A Robin wall in a quadratic potential

(a) A particle on x > 0, with ψ′(0) = −(1/2)ψ(0), has H = −d²/dx² + V with V = 2x² (ħ²/2m = 1). Enclose its lowest energy E₀.
(b) As in (a), with V = 9x².

Bounds are rounded outwards (lower ones down, upper ones up). Gaps and percentages come from the rounded numbers as printed.

(a) The energy is ∫(ψ′² + Vψ²) − (1/2)ψ(0)². Completing the square with any W gives ∫((ψ′ + Wψ)² + Uψ²), with U = V + W′ − W², plus a boundary term. The boundary term is (W(0) − 1/2)ψ(0)², so W(0) = 1/2 gives E₀ ≥ inf U.

For W = 1/2, U = 2x² − 1/4, and
  U + 1/4 = 2x² ≥ 0
so E₀ ≥ −1/4 = −0.25.

With W = 1/2 + ax, inf U is largest near a = 1.00. For W = 1/2 + x, U = 2x² + 1 − (x² + x + 1/4), and
  U − 1/2 = x² − x + 1/4 = (x − 1/2)² ≥ 0
so E₀ ≥ 1/2 = 0.5.

Upper bound. In this form of the energy a trial state needs no condition at 0. Take ψ = (1 + 3x/2)φ with φ = e^(−2x), so that ψ′/φ = −3x − 1/2. Averaging over the normalized φ², ⟨xⁿ⁺¹⟩/⟨xⁿ⟩ = (n + 1)/4, so ⟨x⟩ = 1/4, ⟨x²⟩ = 1/8, ⟨x³⟩ = 3/32 and ⟨x⁴⟩ = 3/32. Then
  norm = ⟨9x²/4 + 3x + 1⟩ = 9/32 + 3/4 + 1 = 65/32
  kinetic = ⟨9x² + 3x + 1/4⟩ = 9/8 + 3/4 + 1/4 = 17/8
  potential = ⟨9x⁴/2 + 6x³ + 2x²⟩ = 27/64 + 9/16 + 1/4 = 79/64
Also ψ(0)²/∫φ² = 4, so E₀ ≤ (17/8 + 79/64 − 2)/(65/32) = 87/130 < 0.6693.

Take ψ = (1 + 5x/2 + 7x²/2)φ with φ = e^(−3x), so that ψ′/φ = −21x²/2 − x/2 − 1/2. Averaging over the normalized φ², ⟨xⁿ⁺¹⟩/⟨xⁿ⟩ = (n + 1)/6, so ⟨x⟩ = 1/6, ⟨x²⟩ = 1/18, ⟨x³⟩ = 1/36, ⟨x⁴⟩ = 1/54, ⟨x⁵⟩ = 5/324 and ⟨x⁶⟩ = 5/324. Then
  norm = ⟨49x⁴/4 + 35x³/2 + 53x²/4 + 5x + 1⟩ = 49/216 + 35/72 + 53/72 + 5/6 + 1 = 709/216
  kinetic = ⟨441x⁴/4 + 21x³/2 + 43x²/4 + x/2 + 1/4⟩ = 49/24 + 7/24 + 43/72 + 1/12 + 1/4 = 235/72
  potential = ⟨49x⁶/2 + 35x⁵ + 53x⁴/2 + 10x³ + 2x²⟩ = 245/648 + 175/324 + 53/108 + 5/18 + 1/9 = 1165/648
Also ψ(0)²/∫φ² = 6, so E₀ ≤ (235/72 + 1165/648 − 3)/(709/216) = 1336/2127 < 0.6282.

So 0.5000 ≤ E₀ ≤ 0.6282, a gap of 15% of the height above the sum of min V and the bare contact level (0.871). Numerically (uncertified) E₀ ≈ 0.62094. On the same scale the lower bounds −0.2500 and 0.5000 miss it by 100% and 14%, and the upper bounds 0.6693 and 0.6282 by 5.6% and 0.83%.

(b) The boundary term is (W(0) − 1/2)ψ(0)², so W(0) = 1/2 gives E₀ ≥ inf U.

For W = 1/2, U = 9x² − 1/4, and
  U + 1/4 = 9x² ≥ 0
so E₀ ≥ −1/4 = −0.25.

With W = 1/2 + ax, inf U is largest near a = 2.39. For W = 1/2 + 5x/2, U = 9x² + 5/2 − (25x²/4 + 5x/2 + 1/4), and
  U − 37/22 = 11x²/4 − 5x/2 + 25/44 = (11/4)(x − 5/11)² ≥ 0
so E₀ ≥ 37/22 > 1.681.

Upper bound. Take ψ = (1 + 3x)φ with φ = e^(−3x), so that ψ′/φ = −9x. Averaging over the normalized φ², ⟨xⁿ⁺¹⟩/⟨xⁿ⟩ = (n + 1)/6, so ⟨x⟩ = 1/6, ⟨x²⟩ = 1/18, ⟨x³⟩ = 1/36 and ⟨x⁴⟩ = 1/54. Then
  norm = ⟨9x² + 6x + 1⟩ = 1/2 + 1 + 1 = 5/2
  kinetic = ⟨81x²⟩ = 9/2
  potential = ⟨81x⁴ + 54x³ + 9x²⟩ = 3/2 + 3/2 + 1/2 = 7/2
Also ψ(0)²/∫φ² = 6, so E₀ ≤ (9/2 + 7/2 − 3)/(5/2) = 2.

Take ψ = (1 + 4x + 19x²/2)φ with φ = e^(−9x/2), so that ψ′/φ = −171x²/4 + x − 1/2. Averaging over the normalized φ², ⟨xⁿ⁺¹⟩/⟨xⁿ⟩ = (n + 1)/9, so ⟨x⟩ = 1/9, ⟨x²⟩ = 2/81, ⟨x³⟩ = 2/243, ⟨x⁴⟩ = 8/2187, ⟨x⁵⟩ = 40/19683 and ⟨x⁶⟩ = 80/59049. Then
  norm = ⟨361x⁴/4 + 76x³ + 35x² + 8x + 1⟩ = 722/2187 + 152/243 + 70/81 + 8/9 + 1 = 8111/2187
  kinetic = ⟨29241x⁴/16 − 171x³/2 + 175x²/4 − x + 1/4⟩ = 361/54 − 19/27 + 175/162 − 1/9 + 1/4 = 2333/324
  potential = ⟨3249x⁶/4 + 684x⁵ + 315x⁴ + 72x³ + 9x²⟩ = 7220/6561 + 3040/2187 + 280/243 + 16/27 + 2/9 = 29246/6561
Also ψ(0)²/∫φ² = 9, so E₀ ≤ (2333/324 + 29246/6561 − 9/2)/(8111/2187) < 1.931.

So 1.681 ≤ E₀ ≤ 1.931, a gap of 12% of the height above the sum of min V and the bare contact level (2.15). Numerically (uncertified) E₀ ≈ 1.9043. On the same scale the lower bounds −0.250 and 1.681 miss it by 100% and 10%, and the upper bounds 2.000 and 1.931 by 4.5% and 1.2%.